Bounds on the spin states of a linear bridge between formally t₂g¹ and t₂g⁵ ions

The cluster has eight orbitals and 10 electrons, with model parameters in eV:
- ion A: orbitals xz, yz and xy at ε = 2.8; U = 4, J = 0.6
- ligand L: orbitals x and y at ε = 0; no interaction
- ion B: orbitals xz, yz and xy at ε = −9; U = 4, J = 0.6
Each atom has Σ εᵢnᵢ + U Σ nᵢ↑nᵢ↓, plus Kanamori's (U − 5J/2)nᵢnⱼ − 2J Sᵢ·Sⱼ + J(c†ᵢ↑c†ᵢ↓cⱼ↓cⱼ↑ + h.c.) for each pair of its orbitals. The hopping −t Σσ (c†ᵢσ cⱼσ + h.c.) has t = 0.4 for A(xz)–L(x), A(yz)–L(y), B(xz)–L(x) and B(yz)–L(y).

E(S) is this finite model's lowest energy with total spin S, measured from −14.2 eV, the rounded minimum without hopping. Which spin is lowest, and how much of the Hilbert space does a proof need?

Bounds are rounded outwards (lower ones down, upper ones up, after a tiny safety margin that can shift even round values). Differences and percentages come from the printed numbers.

Write n(s) for an atom with n electrons and spin s. The atomic multiplets used below are
- A: 1(1/2) at 2.8; 2(1) at 7.8; 2(0) at 9; 3(3/2) at 15; 3(1/2) at 16.8
- L: 0 for any filling
- B: 4(1) at −19.8; 4(0) at −18.6 and −16.8; 5(1/2) at −17; 6(0) at −12

Sort the states of spin S into classes by the multiplet on each atom. If a state's parts have lengths xₖ, then ⟨H⟩ ≥ Σ fₖxₖ² − 2Σ τₖₗxₖxₗ, where fₖ is class k's atomic energy and τₖₗ, for l < k, is the norm of the hopping between two classes. So this comparison matrix's lowest eigenvalue bounds E(S) from below. H also conserves the parity of the electron count in each of {A(xz), L(x), B(xz)}, {A(yz), L(y), B(yz)}, A(xy) and B(xy), so each parity sector can have its own matrix, and E(S) is at least the least of their bounds. Numerically a lowest state lies in (odd, even, odd, even) for S = 0 and (even, odd, odd, even) for S = 1. There the matrix has 56 classes for S = 0 and 68 classes for S = 1, of which the table lists the main ones.

class | A L B | f | τ to earlier rows, S = 0 | τ to earlier rows, S = 1 | x² at the bound, S = 1 | true weight
1 | 1(1/2) 4(0) 5(1/2) | 0 | – | – | 0.966 | 0.970
2 | 2(1) 4(0) 4(1) | 2.2 | – | – | 0.002 | 0.0002
3 | 2(0) 4(0) 4(1) | 3.4 | no such state | – | 0.0001 | 0.00003
4 | 2(1) 4(0) 4(0) | 3.4 | no such state | – | 0.0006 | 0.0001
5 | 2(0) 4(0) 4(0) | 4.6 | – | no such state | – | –
6 | 1(1/2) 3(1/2) 6(0) | 5 | 0.400 to 1 | 0.400 to 1 | 0.006 | 0.006
7 | 2(1) 3(1/2) 5(1/2) | 5 | 0.693 to 1, 0.566 to 2 | 0.693 to 1, 0.566 to 2, 0.566 to 4 | 0.021 | 0.019
8 | 2(1) 4(0) 4(0) | 5.2 | no such state | 0.462 to 7 | 0.0002 | 0.00001
9 | 2(0) 3(1/2) 5(1/2) | 6.2 | 0.400 to 1, 0.566 to 5 | 0.400 to 1, 0.566 to 3 | 0.004 | 0.004
10 | 2(1) 2(0) 6(0) | 10 | no such state | 0.490 to 6, 0.566 to 7 | 0.0001 | 0.00006
11 | 2(1) 2(1) 6(0) | 10 | 0.490 to 6, 0.566 to 7 | 0.400 to 6, 0.566 to 7 | 0.0001 | 0.00004
12 | 3(3/2) 2(1) 5(1/2) | 12.2 | 0.653 to 7 | 0.653 to 7 | 0.00006 | 0.00005
13 | 3(1/2) 2(0) 5(1/2) | 14 | 0.529 to 7, 0.447 to 9 | 0.529 to 7, 0.447 to 9 | 0.00006 | 0.00004
14 | 3(1/2) 2(1) 5(1/2) | 14 | 0.200 to 7, 0.600 to 9 | 0.400 to 7, 0.600 to 9 | 0.00005 | 0.00002
the rest | … | … | … | … | 0.0001 | 0.00003

With their entries unrounded, the whole matrices' lowest eigenvalues are at least −0.15635 and −0.16097. Next, keep all states below a cut in f. Alone they give an upper bound. Keeping their coupling to the rest, whose own block is replaced by floors from its comparison matrix, gives a lower bound. For S = 1 the cuts keep 9, 18, 96, 145 and 582 of 1512 states. The last row is a verified diagonalization, and the others took 24 s in all.

method | E(0) | E(1)
classes by charge alone | ≥ −0.16513 | ≥ −0.16263
classes by multiplet | ≥ −0.16985 | ≥ −0.17264
classes by multiplet and parity | ≥ −0.15635 | ≥ −0.16097
cut at 1 eV | [−0.157, 0.001] | [−0.161, 0.001]
cut at 3 eV | [−0.157, 0.001] | [−0.161, 0.001]
cut at 6 eV | [−0.15615, −0.12551] | [−0.15506, −0.12568]
cut at 10 eV | [−0.15347, −0.15028] | [−0.15363, −0.15035]
cut at 16 eV | [−0.15288, −0.15286] | [−0.15306, −0.15304]
all states | [−0.152874, −0.152873] | [−0.153055, −0.153054]

For S = 1 the multiplet bound in the sector shown misses the last row's upper end by 0.007916 eV, or 5.2% of |E(1)|, which measures the gain from hopping. Making the true state's couplings between classes all negative changes nothing, so the slack comes from its parts not attaining the norms and floors. Finer classes needn't help: for S = 0 and 1, splitting the charge classes by multiplet lowers the bound. The ground state is a triplet, as the same diagonalization puts the spins not shown at or above 2.031 eV, and the singlet is 0.180 to 0.182 meV higher. Given its upper bound, the rows down to the cut at 16 eV already exclude the other spin shown.

With every hopping scaled, the bound by multiplet and parity and a Lanczos vector give these brackets.

factor | E(0) | E(1) | width/|E(1)|
0.25 | [−0.00963, −0.00960] | [−0.00965, −0.00960] | 0.52%
0.5 | [−0.03862, −0.03839] | [−0.03890, −0.03840] | 1.3%
1.5 | [−0.359, −0.341] | [−0.383, −0.342] | 12%
2 | [−0.650, −0.601] | [−0.729, −0.603] | 21%